Exactly solvable pieces for the spin-2 Heisenberg model on the diamond-decorated honeycomb lattice, J = (1, 1)

Spins 2 sit on the infinite honeycomb lattice with every bond replaced by a bonded pair of sites, each joined to both its ends. Its 2D cell has eight sites (A1, A2, B1 to B6), and B3(−1,0) is B3 shifted by (−1,0) cells. Each cell's 15 bonds form two symmetry classes:
class 1, J₁ = 1: A1–B1, A1–B2, A1–B3(−1,0), A1–B4(−1,0), A1–B5, A1–B6, A2–B1, A2–B2, A2–B3, A2–B4, A2–B5(0,1), A2–B6(0,1) (making a connected net)
class 2, J₂ = 1: B1–B2, B3–B4, B5–B6 (making dimers)
H = Σ J Sᵢ·Sⱼ counts each bond once, with ħ = 1. Bound the ground-state energy per site, e.

Decimal bounds are rounded outwards (lower ones down, upper ones up). Gaps and percentages come from the printed numbers.

Let cₖ be the mean of ⟨S·S⟩ over class k. The classes have 3/2 and 3/8 bonds per site, so e = (3/2)c₁ + (3/8)c₂. An operator inequality on a small piece, averaged over its symmetry copies, constrains c₁ and c₂ in any state. Minimizing e under such constraints gives a lower bound. A piece's sites are numbered as listed, and a sum of spins shares its letter with its quantum number.

Single bonds allow −6 ≤ c₁, c₂ ≤ 4, so e ≥ −45/4, with the optimum c = (−6, −6).

Stars.
(a) On the three-arm star {B1, A1, A2, B2}, K = S₂+S₃+S₄ and T = S₁+K give S₁·K = (1/2)T(T+1) − (1/2)K(K+1) − 3, with minimum −14 at (K, T) = (6, 4) (next −12 at (5, 3), then −10 at (4, 2)). Its bonds 1–2, 1–3 (class 1) and 1–4 (class 2) give 2c₁ + c₂ ≥ −14, which the last optimum's −18 violates.
(b) On the six-arm star {A1, B1, B2, B5, B6, B3(−1,0), B4(−1,0)}, K = S₂+…+S₇ and T = S₁+K give S₁·K = (1/2)T(T+1) − (1/2)K(K+1) − 3, with minimum −26 at (K, T) = (12, 10) (next −24 at (11, 9), then −22 at (10, 8)). Its six bonds of class 1 give 6c₁ ≥ −26, which the last optimum's −36 violates.
By (a) and (b), e = (3/8)(2c₁ + c₂) + (1/8)(6c₁) ≥ −21/4 − 13/4 = −17/2, now at c = (−13/3, −16/3).

Simplices.
(c) On the triangle {A2, B1, B2}, T = S₁+S₂+S₃ gives S₁·S₂ + S₁·S₃ + S₂·S₃ = (1/2)T(T+1) − 9, with minimum −9 at T = 0 (next −8 at 1, then −6 at 2). Its bonds 1–2, 1–3 (class 1) and 2–3 (class 2) give 2c₁ + c₂ ≥ −9, which the last optimum's −14 violates.
By (b) and (c), e = (1/8)(6c₁) + (3/8)(2c₁ + c₂) ≥ −13/4 − 27/8 = −53/8, now at c = (−13/3, −1/3).

Complete multipartite pieces.
(d) On the square {A1, A2, B1, B2} (opposite corners first), K = S₁+S₂, L = S₃+S₄ and T = K+L give K·L = (1/2)T(T+1) − (1/2)L(L+1) − (1/2)K(K+1), with minimum −20 at (K, L, T) = (4, 4, 0) (next −19 at (4, 4, 1)). Its four bonds of class 1 give 4c₁ ≥ −20, which the last optimum's −52/3 satisfies.
They gain nothing, as c = (−13/3, −1/3) still satisfies the one inequality kept for these pieces.

Pieces with weighted inner bonds.
(e) On the three-triangle windmill {A1, B1, B2, B5, B6, B3(−1,0), B4(−1,0)}, K = S₂+S₃, L = S₄+S₅, M = S₆+S₇, N = K+L+M and T = S₁+N give 2S₁·N + S₆·S₇ + S₄·S₅ + S₂·S₃ = T(T+1) − N(N+1) + (1/2)M(M+1) + (1/2)L(L+1) + (1/2)K(K+1) − 24, with minimum −40 at (K, L, M, N, T) = (3, 3, 3, 9, 7), (3, 3, 4, 10, 8), (3, 4, 4, 11, 9) and (4, 4, 4, 12, 10) (next −39), up to swapping like groups of sites. Its bonds 1–2, 1–3, 1–4, 1–5, 1–6, 1–7 (class 1) and 2–3, 4–5, 6–7 (class 2), counted with their weights, give 12c₁ + 3c₂ ≥ −40, which the last optimum's −53 violates.
By (e), e = (1/8)(12c₁ + 3c₂) ≥ −5, now at c = (−13/3, 4).

Trial states give upper bounds.
Put B1, B2, B3, B4, B5 and B6 down and A1 and A2 up in every cell. Then 12 of 12 and 0 of 3 bonds are antiparallel, so c = (−4, 4) and e ≤ −9/2 = −4.5.
On each antiparallel bond, with i up and j down, now apply exp(−2iθ SˣᵢSʸⱼ), and write s = sin θ, u = cos θ. These gates commute, and a partner of spin S shortens a site's mean spin by u^(2S). Summing 2S over a site's partners gives m = 24 (A1, A2) and 8 (B1, B2, B3, B4, B5, B6). With g = uᵐ⁻¹, a gated bond's ⟨S·S⟩ is multiplied by gᵢgⱼ + s(gᵢ + gⱼ), and any other's by u^(2S) for each partner that its ends don't share:
  c₁ = −4u³⁰ − 4su⁷ − 4su²³
  c₂ = 4
At s = 0.06, c ≈ (−4.256598, 4) and e ≤ −4.8848.
Or isolate the braced square {B1, B2, A1, A2} and the bonds {B3, B4} and {B5, B6}, repeated in every cell. Rotation-averaged ground states make all other bonds vanish. On {B1, B2, A1, A2}, K = S₃+S₄ and T = S₁+S₂+K give S₁·S₂ + S₁·K + S₂·K = (1/2)T(T+1) − (1/2)K(K+1) − 6, with minimum −16 at (K, T) = (4, 0). So e ≤ (−16 − 2 × 6)/8 = −7/2 = −3.5.

Each row keeps the pieces above it, except in the last column. Gaps run from the exact fractions above to the −4.8848 of the gated state, relative to its magnitude.
pieces added | inequalities kept for these pieces (the strongest for each left side) | e ≥ | gap | e ≥ from these and single bonds
single bonds | 4 | −11.2500 | 130% | −11.2500
stars | 3 | −8.5000 | 74% | −8.5000
simplices | 1 | −6.6250 | 36% | −7.8750
complete multipartite pieces | 1 | −6.6250 | 36% | −9.7500
pieces with weighted inner bonds | 36 | −5.0000 | 2.4% | −5.0000
The last column also rests on:
  for simplices, e = (3/4)c₁ + (3/8)(2c₁ + c₂) ≥ −9/2 − 27/8 = −63/8
  for complete multipartite pieces, e = (3/8)c₂ + (3/8)(4c₁) ≥ −9/4 − 15/2 = −39/4
Of the inequalities kept in all rows together, 36 aren't printed above, as no bound in the table needs them.

So −5.0000 ≤ e ≤ −4.8848. With e ≤ −4.8848, the inequalities above force −4.334 ≤ c₁ ≤ −2.013; c₂ ≥ −4.974.

Varying J₂ alone also uses:
  6c₁ + 3c₂ ≥ −23, from weights 1 (1–2, 1–3, 1–4, 1–5, 1–6, 1–7, 2–3, 4–5, 6–7) on the three-triangle windmill {A1, B1, B2, B5, B6, B3(−1,0), B4(−1,0)}
  18c₁ + 6c₂ ≥ −60, from weights 3 (1–2, 1–3, 1–4, 1–5, 1–6, 1–7) and 2 (2–3, 4–5, 6–7) on the three-triangle windmill {A1, B1, B2, B5, B6, B3(−1,0), B4(−1,0)}
The bound is then a broken line:
J₂ | optimal c | e ≥
0 to 1 | (−13/3, 4) | −13/2 + (3/2)J₂
1 to 4/3 | (−10/3, 0) | −5
4/3 to 2 | (−7/3, −3) | −7/2 − (9/8)J₂